Ising model on the cubic lattice of linked octahedra, with J₁, J₂, J₃ and J₅

The infinite cubic lattice of linked octahedra consists of the integer points (x, y, z) with exactly two coordinates divisible by 3, with metric R² = x² + y² + z². Each site has a spin σ = ±1, and H = Σ J σᵢσⱼ, counting each pair once, with couplings labelled by symmetry class.

class | R² | example | pairs per site
1 | 1 | (1,0,0) to (2,0,0) | 1/2
2 | 2 | (1,0,0) to (0,1,0) | 2
3 | 4 | (−1,0,0) to (1,0,0) | 1/2
5 | 8 | (2,0,0) to (0,2,0) | 2

Bound the ground-state energy per site, E₀, for (J₁, J₂, J₃, J₅) = (3, 3, 1, 1), (−5, 5, 4, −4), (−5, 3, 2, −1) and (8, −1, 1, 2).

With spatial averages C = ⟨σᵢσⱼ⟩, the energy per site is E = (1/2)J₁C₁ + 2J₂C₂ + (1/2)J₃C₃ + 2J₅C₅. An inequality that holds in every state of a small cluster can be averaged over all the cluster's symmetry images. That makes it a linear constraint on these moments in any configuration, periodic or not. Below, a, b, c, … are the values on a cluster's sites, in order, and brackets give the classes of their pairs. Each step adds a constraint that the last optimum violates, and minimizes E again. The steps were picked from a wider search, with the final certificate known.

For (3, 3, 1, 1), E = (3/2)C₁ + 6C₂ + (1/2)C₃ + 2C₅. Term by term, E ≥ −10 at the moments (C₁, C₂, C₃, C₅) = (−1, −1, −1, −1).
On the equilateral triangle a (1,0,0), b (0,1,0), c (0,0,1) [all pairs in class 2], ⟨(a+b+c)²⟩ = 3 + 6C₂ ≥ 1, as the sum is odd, so L₁ = 1 + 3C₂ ≥ 0. It was −2 at the last optimum; now linear programming gives E ≥ −6 at (−1, −1/3, −1, −1).
On the equilateral triangle a (2,0,0), b (0,2,0), c (0,0,2) [all pairs in class 5], (a+b+c)² ≥ 1 gives L₂ = 1 + 3C₅ ≥ 0. It was −2; now E ≥ −14/3 at (−1, −1/3, −1, −1/3).
On (−1,0,0), (1,0,0), (0,1,0) [ac, bc in class 2; ab in 3], (a+b+c)² ≥ 1 gives L₃ = 1 + 2C₂ + C₃ ≥ 0. It was −2/3; now E ≥ −13/3 at (−1, −1/3, −1/3, −1/3).
On a (0,−1,0), b (−1,0,0), c (1,0,0), d (0,1,0), e (0,0,1) [ab, ac, ae, bd, be, cd, ce, de in 2; ad, bc in 3], ⟨(a+b+c+d+e)²⟩ = 5 + 16C₂ + 4C₃ ≥ 1, so L₄ = 1 + 4C₂ + C₃ ≥ 0. It was −2/3; now E ≥ −4 at (−1, −1/3, 1/3, −1/3).
The certificate is E + 4 = (4/3)L₁ + (2/3)L₂ + (1/2)L₄ + (3/2)(1 + C₁), in which no term is negative. From above, a search of periodic cells suggests σ = −1 only at (0,0,−1), (−1,0,0), (2,0,0), (0,2,0), (0,0,1), (0,1,3), with periods (3,3,0), (3,0,3), (0,3,3) (12-site cell). Per cell 6 of 6, 16 of 24, 2 of 6 and 16 of 24 pairs are antiparallel, which matches the optimum, so E₀ = −4.
Relative to the ordering energy (a uniformly random configuration’s energy minus this one’s), 4, the gap went 150%, 50%, 17%, 8.3%, 0, and dropping one constraint reopens it to 17% (L₁), 33% (L₂) or 8.3% (L₄). For general couplings the multipliers are (2J₂ − 2J₃)/3 on L₁, 2J₅/3 on L₂, J₃/2 on L₄ and J₁/2 on (1 + C₁). Varying J₂ alone, the proof holds for J₂ ≥ 1.

For (−5, 5, 4, −4), E = −(5/2)C₁ + 10C₂ + 2C₃ − 8C₅. With L₁ to L₄, E ≥ −79/6 at (1, −1/3, 1/3, 1).
On a (1,0,0), b (2,0,0), c (0,2,0), d (0,1,0) [ab, cd in 1; da in 2; bc in 5], one of a = b, b = c, c = d, d ≠ a must fail. Their failure rates obey 2(1 − C₁)/2 + (1 − C₅)/2 + (1 + C₂)/2 ≥ 1, or L₅ = 2 − 2C₁ + C₂ − C₅ ≥ 0. It was −4/3; now E ≥ −23/2 at (1/3, −1/3, 1/3, 1).
On a (0,0,−1), b (0,−1,0), c (−1,0,0), d (1,0,0), e (2,0,0), f (0,1,0), g (0,2,0), k (0,0,1), add these lines, whose means follow the arrows:
  −6(de + fg) → −12C₁
  2(ab + ac + ad + af + bc + bd + bk + cf + ck + df + dk + fk) → 24C₂
  2(ak + bf + cd) → 6C₃
  −12eg → −12C₅
  4(dg + ef) − (ae + ag + ek + gk) − 2(be + cg) → 0, in a further class 4, with R² = 5
Over 2⁸ states the least sum is −18, so L₆ = 3 − 2C₁ + 4C₂ + C₃ − 2C₅ ≥ 0. It was −2/3; now E ≥ −32/3 at (0, −1/3, 1/3, 1).
The certificate is E + 32/3 = (2/3)L₁ + (3/4)L₄ + (5/4)L₆ + (11/2)(1 − C₅). Take σ = −1 only where 6y + z ≡ 0, 1, 2, 3, 5, 10 mod 12 (24-site cell). Per cell 6 of 12, 32 of 48, 4 of 12 and 0 of 48 pairs are antiparallel, which matches the optimum, so E₀ = −32/3.
Relative to the ordering energy, 32/3, the gap went 23%, 7.8%, 0, and dropping one constraint reopens it to 3.1% (L₁), 4.7% (L₄) or 7.8% (L₆). For general couplings the multipliers are (2J₂ − 2J₃)/3 on L₁, (J₁ + 2J₃)/4 on L₄, −J₁/4 on L₆ and (J₁ − 4J₅)/2 on (1 − C₅). Varying J₂ alone, the proof holds for J₂ ≥ 4.

For (−5, 3, 2, −1), E = −(5/2)C₁ + 6C₂ + C₃ − 2C₅. With L₁ to L₆, E ≥ −4 at (2/3, −1/3, 1/3, 1/3).
On a (0,0,−1), b (−1,0,0), c (1,0,0), d (2,0,0), e (0,1,0), f (0,2,0), g (0,0,1), add:
  −cd − 5ef → −6C₁
  2(ae + be + ce + eg) + ab + ac + bg + cg → 12C₂
  ag + bc → 2C₃
  −4df → −4C₅
  3de − (af + bf + fg) → 0, in class 4
Over 2⁷ states the least sum is −8, so L₇ = 4 − 3C₁ + 6C₂ + C₃ − 2C₅ ≥ 0. It was −1/3; now E ≥ −23/6 at (1/3, −1/3, 1/3, 2/3).
The certificate is E + 23/6 = (1/3)L₁ + (1/2)L₆ + (1/2)L₇. Take σ = −1 only where z ≡ 0 mod 2 (12-site cell). Per cell 2 of 6, 16 of 24, 0 of 6 and 0 of 24 pairs are antiparallel, and the moments are (1/3, −1/3, 1, 1), so E₀ = −23/6.
Relative to the ordering energy, 23/6, the gap went 4.3%, 0, and dropping one constraint reopens it to 4.3% (L₁), 2.9% (L₆) or 4.3% (L₇). The simpler choice of σ = +1 only where x ≡ 1, 2 mod 3 (6-site cell) has moments (1, −1/3, 1, −1/3), so the certificate's nonzero terms are L₆ = 4/3 and L₇ = 2/3, and it lies (1/2)·(4/3) + (1/2)·(2/3) = 1 above the lower bound.

For (8, −1, 1, 2), E = 4C₁ − 2C₂ + (1/2)C₃ + 4C₅. With L₁ to L₇, E ≥ −47/6 at (−1, 1, −1, −1/3).
On the sites of L₃, (a+b−c)² ≥ 1 gives L₈ = 1 − 2C₂ + C₃ ≥ 0. It was −2; now E ≥ −41/6 at (−1, 1, 1, −1/3).
On a (1,0,0), b (0,1,0), c (0,2,0), d (2,0,0) [bc, da in 1; ab in 2; cd in 5], one of a = b, b ≠ c, c ≠ d, d ≠ a must fail. Their failure rates obey (1 − C₂)/2 + 2(1 + C₁)/2 + (1 + C₅)/2 ≥ 1, or L₉ = 2 + 2C₁ − C₂ + C₅ ≥ 0. It was −4/3; now E ≥ −31/6 at (−5/6, 0, −1, −1/3).
On a (1,0,0), b (2,0,0), c (0,2,0), d (−2,0,0), e (−1,0,0) [ab, de in 1; ea in 3; bc, cd in 5], one of a ≠ b, b ≠ c, c ≠ d, d ≠ e, e ≠ a must fail. Their failure rates obey 2(1 + C₁)/2 + 2(1 + C₅)/2 + (1 + C₃)/2 ≥ 1, or L₁₀ = 3 + 2C₁ + C₃ + 2C₅ ≥ 0. It was −1/3; now E ≥ −91/18 at (−7/9, 1/9, −7/9, −1/3).
On a (0,0,−2), b (0,−2,0), c (−1,0,0), d (1,0,0), e (2,0,0), f (0,1,0), g (0,0,1) [de in 1; cf, cg, df, dg, fg in 2; cd in 3; ac, ad, af, bc, bd, bg, ef, eg in 4; ab, ae, be in 5; ag, bf, ce in a further class 6′, with R² = 9], ⟨(a+b+c+2d+2e−f−g)²⟩ = 13 + 8C₁ − 10C₂ + 4C₃ + 10C₅ ≥ 1, so L₁₁ = 6 + 4C₁ − 5C₂ + 2C₃ + 5C₅ ≥ 0. It was −8/9; now E ≥ −149/30 at (−13/15, −1/15, −3/5, −1/3).
On a (0,0,−2), b (0,−2,0), c (0,−1,0), d (−2,0,0), e (−1,0,0), f (1,0,0), g (2,0,0), k (0,1,0), l (0,2,0), m (0,0,1), o (0,0,2), add:
  7(bc + de + fg + kl) + 4mo → 32C₁
  −2(ce + cf + cm + ek + em + fk + fm + km) → −16C₂
  4(ck + ef) → 8C₃
  4(ab + ad + ag + al + bd + bg + bo + dl + do + gl + go + lo) → 48C₅
  2(ac + ae + af + ak) − 2(bm + dm + gm + lm) → 0, in class 4
  bk + cl + df + eg − 4am → 0, in class 6′
Over 2¹¹ states the least sum is −40, so L₁₂ = 5 + 4C₁ − 2C₂ + C₃ + 6C₅ ≥ 0. It was −14/15; now E ≥ −9/2 at (−1, 0, −1, 0).
The certificate is E + 9/2 = L₉ + (1/2)L₁₂. Take σ = −1 only where x − y + z ≡ 1 mod 3 (6-site cell). Per cell 3 of 3, 6 of 12, 3 of 3 and 6 of 12 pairs are antiparallel, which matches the optimum, so E₀ = −9/2.
Relative to the ordering energy, 9/2, the gap went 74%, 52%, 15%, 12%, 10%, 0, and dropping one constraint reopens it to 18% (L₉) or 10% (L₁₂). For general couplings the multipliers are (J₁ + 8J₂)/16 on L₄, (3J₁ − 8J₅)/8 on L₉, (8J₅ − J₁)/16 on L₁₂ and (J₃ − J₂ − J₅)/2 on (1 + C₃). Varying J₃ alone, the proof holds for J₃ ≥ 1. Below 1 the structure is beaten by σ = −1 only at (0,0,−1), (−1,0,0), (2,0,0), (0,2,0), (0,0,1), (0,1,3), with periods (3,3,0), (3,0,3), (0,3,3) (12-site cell), with moments (−1, −1/3, 1/3, −1/3).

The searches whose results were kept took 0.5 s.